Stability against breakup of a biexciton with hole masses 3 and 2 and electron masses 1.5 and 1 in a plane

Four point charges move in a continuous plane, with H = Σ pᵢ²/2mᵢ + Σᵢ<ⱼ qᵢqⱼ/rᵢⱼ and ħ = 1. Particles 1 to 4 have charges +1, +1, −1, −1 and masses 3, 2, 1.5, 1. E is the bottom of the spectrum, at zero total momentum. Labels such as 13 name groups of particles. Is there a bound state, and by how much?

All bounds are rounded outwards (lower ones down, upper ones up), with T and the required −V rounded up. Percentages come from the printed numbers and, except the first trial function's, are rounded down.

By the HVZ theorem the continuum starts at the lowest breakup into two fragments. A trial energy proves binding only against lower bounds on those. A fragment with no attraction counts as 0, and a pair with attraction −g/r and ν = 1/mᵢ + 1/mⱼ has −2g²/ν. Triples are bounded below by a verified local energy (Barta) or by their pairs. Upper bounds come from Gaussians or from their own breakups. Rounded outwards:
13: g = 1, ν = 1, energy −2
14: g = 1, ν = 4/3, energy −1.5
23: g = 1, ν = 7/6, energy [−1.7143, −1.7142]
24: g = 1, ν = 1.5, energy [−1.3334, −1.3333]
123: [−2.1465, −2.1273], at least 6.3% below its pair 13
124: [−1.6479, −1.6325], at least 8.8% below its pair 14
134: [−2.0496, −2.0384], at least 1.9% below its pair 13
234: [−1.7717, −1.7596], at least 2.6% below its pair 23

The breakups are:
fragments | their charges | energy
13 + 24 | 0, 0 | [−3.3334, −3.3333]
14 + 23 | 0, 0 | [−3.2143, −3.2142]
123 + 4 | +1, −1 | [−2.1465, −2.1273]
134 + 2 | −1, +1 | [−2.0496, −2.0384]
234 + 1 | −1, +1 | [−1.7717, −1.7596]
124 + 3 | +1, −1 | [−1.6479, −1.6325]
12 + 34 | +2, −2 | 0
The lowest is 13 + 24.

A first trial function is exp(−Σ aᵢⱼrᵢⱼ²), with a₁₃ = 1.6, a₁₄ = 0.0060, a₂₃ = 0.0078, a₂₄ = 0.69 and the rest zero. Its kinetic energy is Σaν ≈ (1.6 × 1 + 0.0060 × 4/3 + 0.0078 × 7/6 + 0.69 × 1.5) ≈ 2.65. Each ⟨1/r⟩ is √(2π/Ω), where Ω is the pair's resistance in a network of conductances aᵢⱼ: Ω₁₂ = 72.94, Ω₁₃ = 0.6237, Ω₁₄ = 73.12, Ω₂₃ = 72.85, Ω₂₄ = 1.442, Ω₃₄ = 73.04. The potential energy is 0.2935 − 3.174 − 0.2931 − 0.2937 − 2.087 + 0.2933 ≈ −5.26. The total, about −2.61, is 22% short of −3.3334.

Sums of such Gaussians, with every aᵢⱼ locally optimized as a random search adds terms, under a growing cap on their widths, give in ball arithmetic the upper bounds U. Margins are relative, and rounded down.
Gaussians | U | margin below −3.3334 | seconds
1 | −2.60 | −22.1% | 0.08
3 | −3.14 | −5.81% | 0.3
8 | −3.37 | 1.09% | 0.6
20 | −3.5636 | 6.90% | 1.2
60 | −3.6095 | 8.28% | 2.9
200 | −3.6151 | 8.45% | 11
With one Gaussian, this search didn't improve on the function above.

U first passes −3.3334 with eight Gaussians. The system is bound, by at least 0.281. A separate splitting of H into triples gives E ≥ −4.368, so the binding energy is at most 1.04.

In the last trial state (⟨1/r⟩ is rounded so as to raise the energy, and ⟨r⟩ is uncertified):
pairs | qᵢqⱼ | ⟨1/r⟩ | ⟨r⟩ | ⟨r⟩ of the pair alone
12 | +1 | 1.4409 | 1.04 | –
13 | −1 | 3.1284 | 0.691 | 0.500
14 | −1 | 2.2341 | 0.921 | 0.667
23 | −1 | 2.4714 | 0.858 | 0.583
24 | −1 | 2.2338 | 0.888 | 0.750
34 | +1 | 1.3968 | 1.13 | –
Its potential energy is thus V ≤ −7.2300, and its kinetic energy is found to be T ≤ 1.8628/m₁ + 1.3309/m₂ + 1.8909/m₃ + 1.0683/m₄. For other masses the same state, best dilated, gives E ≤ −V²/(4T). That proves binding if it's below each breakup whose fragments don't have opposite charges, since a 1/r tail binds any that do. For example:
change | T | E ≤ | those breakups ≥ | verdict
m₁ × 0.8 | 3.7706 | −3.465 | −3.180 (13 + 24) | bound
m₁ × 1.25 | 3.4911 | −3.743 | −3.477 (13 + 24) | bound
m₂ × 0.8 | 3.7817 | −3.455 | −3.231 (13 + 24) | bound
m₂ × 1.25 | 3.4822 | −3.752 | −3.429 (13 + 24) | bound
m₃ × 0.8 | 3.9305 | −3.324 | −3.048 (13 + 24) | bound
m₃ × 1.25 | 3.3632 | −3.885 | −3.642 (13 + 24) | bound
m₄ × 0.8 | 3.8824 | −3.366 | −3.143 (13 + 24) | bound
m₄ × 1.25 | 3.4017 | −3.841 | −3.539 (13 + 24) | bound
At the original masses it's enough that −V ≥ 6.9430 > √(4 × 3.6153 × 3.3334). The repulsions add up to at most 2.838 and can only raise thresholds, so they could all be 10% stronger.